The order of 2 forms of C₅H₃NO, by two-sided energy bounds

A. 2-Cyanofuran, C₅H₃NO, is the planar ring O–C(CN)–CH–CH–CH, numbered 1 to 5 in that order, with C6–N7 on C2. The ring atoms lie on a circle in the yz plane, with z pointing from its centre to O1 and numbers increasing from +z towards +y, and outside bonds are radial. It has O1–C2 = 1.35, C2–C3 = 1.39, C3–C4 = 1.42, C4–C5 = 1.38, C5–O1 = 1.34, C2–C6 = 1.42, C6–N7 = 1.16 and C–H = 1.09 Å. Its state is the lowest ¹A′ in Cs, from π₁² π₂² π₃² π₄².
B. 3-Cyanofuran, C₅H₃NO, is the planar ring O–CH–C(CN)–CH–CH, numbered 1 to 5 in that order, with C6–N7 on C3. The ring atoms lie on a circle in the yz plane, with z pointing from its centre to O1 and numbers increasing from +z towards +y, and outside bonds are radial. It has O1–C2 = 1.33, C2–C3 = 1.38, C3–C4 = 1.44, C4–C5 = 1.37, C5–O1 = 1.35, C3–C6 = 1.42, C6–N7 = 1.16 and C–H = 1.09 Å. Its state is the lowest ¹A′ in Cs, from π₁² π₂² π₃² π₄².

At each geometry Ĥ is the Coulomb Hamiltonian of 8 π electrons (40 more are frozen) in 7 orbitals: the highest occupied π orbitals of restricted Hartree–Fock in cc-pVDZ, and the virtual combinations that complete the STO-3G π space by largest overlap. Its rounded integrals define a finite-basis problem, not the continuum one. Bound the energy differences, in mEh, from k Lanczos steps on each Hartree–Fock (HF) determinant. Bounds are rounded outwards. Widths are taken from the printed bounds; other table entries, intermediate steps and diagnostics use unrounded values.

As exceptions, Ritz differences, bounds on differences and percentages based on them come from bounds that are already rounded. The percentage after “at least” is rounded down.

Count each spectrum from its own HF energy (−320.372 Eh for A), so that the first Lanczos element is a₁ = 0. Later diagonal elements are a_k, and off-diagonal ones b_k. β is the second level rounded down, proved by an untimed Cholesky factorization of the whole matrix with its lowest state lifted. Percentages are the largest uncertified weights of excitations.
form | HF energy | states | second level | β | largest part of b₁² | b₁ | a₂ | b₂
A | 0 | 490 | 36% π₃ → π₅ | 216 | 9.0% π₂² → π₇² | 252.93 | 909.89 | 409.51
B | −5.48087 | 490 | 30% π₃ → π₅ | 227 | 7.4% π₄² → π₅² | 255.05 | 912.17 | 405.94

The lowest Ritz value U is an upper bound, and Temple's U − σ²/(β − U) a lower one. Lehmann's, the best from the same moments, is the lowest level after adding the diagonal element that makes β an eigenvalue. Take k = 2. For B, U = 912.17/2 − √(912.17²/4 + 255.05²) ≈ −66.47, with the residual σ = 405.94×66.47/√(255.05² + 66.47²) = 102.37, so Temple gives −66.47 − 102.37²/293.47 ≈ −102.2. Lehmann's extra element is 227 + 405.94²/(912.17 − 227 + 255.05²/227) = 396.6, which gives −96.5. For A, U = 909.89/2 − √(909.89²/4 + 252.93²) ≈ −65.58, with the residual σ = 409.51×65.58/√(252.93² + 65.58²) = 102.78, so Temple gives −65.58 − 102.78²/281.58 > −103.2. Lehmann's extra element is 216 + 409.51²/(909.89 − 216 + 252.93²/216) = 385.4, which gives −97.1.

To enclose the difference between A and B (uncertified, 5.494), start from that of the HF energies, add a bound on the first one's correlation energy, and subtract the opposite bound on the second's. The correlation energies shown use Lehmann's bound:
k | ms | correlation, B | correlation, A | Ritz difference (no bound) | Temple | Lehmann | width/difference
1 | 0.5 | [−286.6, 0] | [−296.2, 0] | 5.5 | [−290.8, 292.1] | [−290.8, 292.1] | 110
2 | 0.9 | [−96.5, −66.4] | [−97.1, −65.5] | 6.4 | [−31.4, 42.2] | [−25.3, 36.5] | 11
3 | 1 | [−78.8, −73.5] | [−79.3, −72.9] | 6.08 | [−2.6, 13.0] | [−0.4, 11.4] | 2.1
4 | 1 | [−76.2, −74.7] | [−76.4, −74.6] | 5.58 | [2.8, 7.7] | [3.7, 7.1] | 0.62
6 | 2 | [−75.36, −75.24] | [−75.37, −75.21] | 5.51 | [5.25, 5.71] | [5.35, 5.64] | 0.053
8 | 2 | [−75.312, −75.299] | [−75.299, −75.281] | 5.50 | [5.459, 5.527] | [5.480, 5.512] | 0.0058
10 | 3 | [−75.306, −75.304] | [−75.293, −75.290] | 5.49 | [5.489, 5.498] | [5.491, 5.497] | 0.0011

Against the uncertified −75.30 and −75.29, the printed upper bounds at k = 4 are off by 0.6 and 0.69, which cancel to 0.09 in their difference. In the enclosure they add, along with Lehmann's 0.9 and 1.11, to 3.3 before its own rounding. The first row to prove that A lies above B is k = 4. Correlation within this space raises the difference by at least 0.18%.

form | largest weights (uncertified) | correlation, k = 10 | above B | kJ/mol | CCSD(T), kJ/mol
A | 91% RHF and 1.5% π₄² → π₅² | [−75.293, −75.290] | [5.491, 5.497] | [14.41, 14.44] | 7.9
B | 91% RHF and 1.3% π₄² → π₅² | [−75.306, −75.304] | 0 | 0 | 0

The last column, uncertified, correlates the valence electrons in all of cc-pVDZ. It puts A 45% below the middle of its interval, an effect of the small space that the bounds do not cover.